Rydberg blockade on a king's graph with vacancies (14 atoms), at detuning Δ = 0

14 atoms sit on a square grid of spacing 1 (dots are empty):
  .  .  1  2  3
  4  5  6  .  7
  8  .  9 10  .
 11 12  . 13 14
A radius of 1.6 blockades 24 pairs: 1–2, 1–5, 1–6, 2–3, 2–6, 2–7, 3–7, 4–5, 4–8, 5–6, 5–8, 5–9, 6–9, 6–10, 7–10, 8–11, 8–12, 9–10, 9–12, 9–13, 10–13, 10–14, 11–12, 13–14. No such pair may be doubly excited. In units of half the Rabi frequency, H = −Σ σˣᵢ − Δk on the allowed configurations, where k counts excited atoms and Δ = 0. Bound the lowest energy E₀.

Bounds, including those on Hψ/ψ, ⟨k⟩ and the cliques' levels, are rounded outwards (lower ones down, upper ones up). Widths come from the printed bounds.

Keeping the blockade only inside the cliques {1,5,6}, {2,3,7}, {4}, {8,11,12}, {9}, {10,13,14} enlarges the space, which can only lower the energy. Each clique is then a superatom whose drive grows as √size, with lowest level −√3 > −1.733 and −√1 = −1, so E₀ ≥ −4×1.733 − 2×1 = −8.932.

Off-diagonal elements are ≤ 0, so E₀ ≥ min Hψ/ψ for any ψ > 0 (Barta). The N(k) configurations with k excitations leave at most F(k) atoms free to be excited. Take ψ = 0.65ᵏ. Then Hψ/ψ (last column) is lowest for an excited set that leaves the most free:
k | N | such a set | its free atoms | F | −k/0.65 − 0.65F ≥
0 | 1 | {} | {1…14} | 14 | −9.1
1 | 14 | {3} | {1,4,5,6,8…14} | 11 | −8.69
2 | 67 | {4,11} | {1,2,3,6,7,9,10,13,14} | 9 | −8.93
3 | 135 | {1,3,4} | {9…14} | 6 | −8.52
4 | 111 | {1,3,4,11} | {9,10,13,14} | 4 | −8.76
5 | 30 | {1,4,9,11,14} | {3,7} | 2 | −9
6 | 2 | {1,3,4,9,11,14} | {} | 0 | −9.24
So this ψ gives E₀ ≥ −9.24. From above, ψ = 0.55ᵏ weights the rows by N×0.3025ᵏ ≈ 1, 4.24, 6.13, 3.74, 0.929, 0.0760, 0.00153. The unrounded weights give ⟨k⟩ ≥ 1.9748, so E₀ ≤ −(2/0.55)⟨k⟩ ≤ −7.18.

Now let ψ be any function of k. Barta gives E₀ ≥ −8.75 if every ratio r(k) = ψ(k+1)/ψ(k) has F(k)r(k) ≤ 8.75 − k/r(k−1). Rounding each down:
  r(0) = 8.75/14 → 0.625
  r(1) = (8.75 − 1/0.625)/11 → 0.65
  r(2) = (8.75 − 2/0.65)/9 → 0.63
  r(3) = (8.75 − 3/0.63)/6 → 0.664
  r(4) = (8.75 − 4/0.664)/4 → 0.681
  r(5) = (8.75 − 5/0.681)/2 → 0.703
and finally 8.75 − 6/0.703 ≈ 0.22 ≥ 0. This is a tridiagonal eigenproblem with squared off-diagonals (k+1)F(k) = 14, 22, 27, 24, 20, 12. Rayleigh's upper bound replaces F(k) by its mean (k+1)N(k+1)/N(k), giving 14, 2²×67/14 ≈ 19.1, 3²×135/67 ≈ 18.1, 4²×111/135 ≈ 13.2, 5²×30/111 ≈ 6.76, 6²×2/30 ≈ 2.40.

Or each excited atom brings its own factor:
atoms | neighbours | factor | true occupation ≈
3 | 3: {2,7} | 0.63 | 0.24
4 | 4: {5,8} | 0.82 | 0.36
11 | 11: {8,12} | 0.66 | 0.27
14 | 14: {10,13} | 0.75 | 0.28
1 | 1: {2,5,6} | 0.75 | 0.26
7 | 7: {2,3,10} | 0.63 | 0.18
12 | 12: {8,9,11} | 0.66 | 0.14
13 | 13: {9,10,14} | 0.5 | 0.13
2 | 2: {1,3,6,7} | 0.44 | 0.05
8 | 8: {4,5,11,12} | 0.37 | 0.05
5 | 5: {1,4,6,8,9} | 0.44 | 0.04
6 | 6: {1,2,5,9,10} | 0.5 | 0.10
9 | 9: {5,6,10,12,13} | 0.75 | 0.15
10 | 10: {6,7,9,13,14} | 0.44 | 0.05
Of the 360 configurations, none is worse than the first of these three:
  none excited, all free: −3×0.75 − 3×0.44 − 2×0.63 − 0.82 − 2×0.5 − 0.37 − 2×0.66 ≥ −8.340
  {2,5,10,12} excited, none free: −3/0.44 − 1/0.66 ≥ −8.334
  {2,5,10,11} excited, none free: −3/0.44 − 1/0.66 ≥ −8.334
So E₀ ≥ −8.340, against −9.24 with one factor.

Barta's and Rayleigh's bounds, each optimized separately, with parameters counted after symmetry and widths relative to the 7.413 that driving provably gains:
  ψ(k), from the two tridiagonal eigenvalues (6 parameters): [−8.7448, −7.2033], 21%
  a factor per excited atom (14 parameters): [−8.3299, −7.3928], 13%
  × a function of k (19 parameters): [−7.9371, −7.3979], 7.3%
  × a factor per free atom (29 parameters, 0.1 s): [−7.5201, −7.4119], 1.5%
  × pair factors at distance 2 in the blockade graph (55 parameters, 0.3 s): [−7.4705, −7.4124], 0.78%
  eigenvector (all 360 configurations): [−7.4131, −7.4130]

Elsewhere ψ(k) gives [−3.04, −2.87] at Δ = −4, [−16.43, −13.62] at Δ = 2 and [−120.60, −120.12] at Δ = 20. For large Δ the ends approach −6Δ − 12/Δ and −6Δ − 2.40/Δ.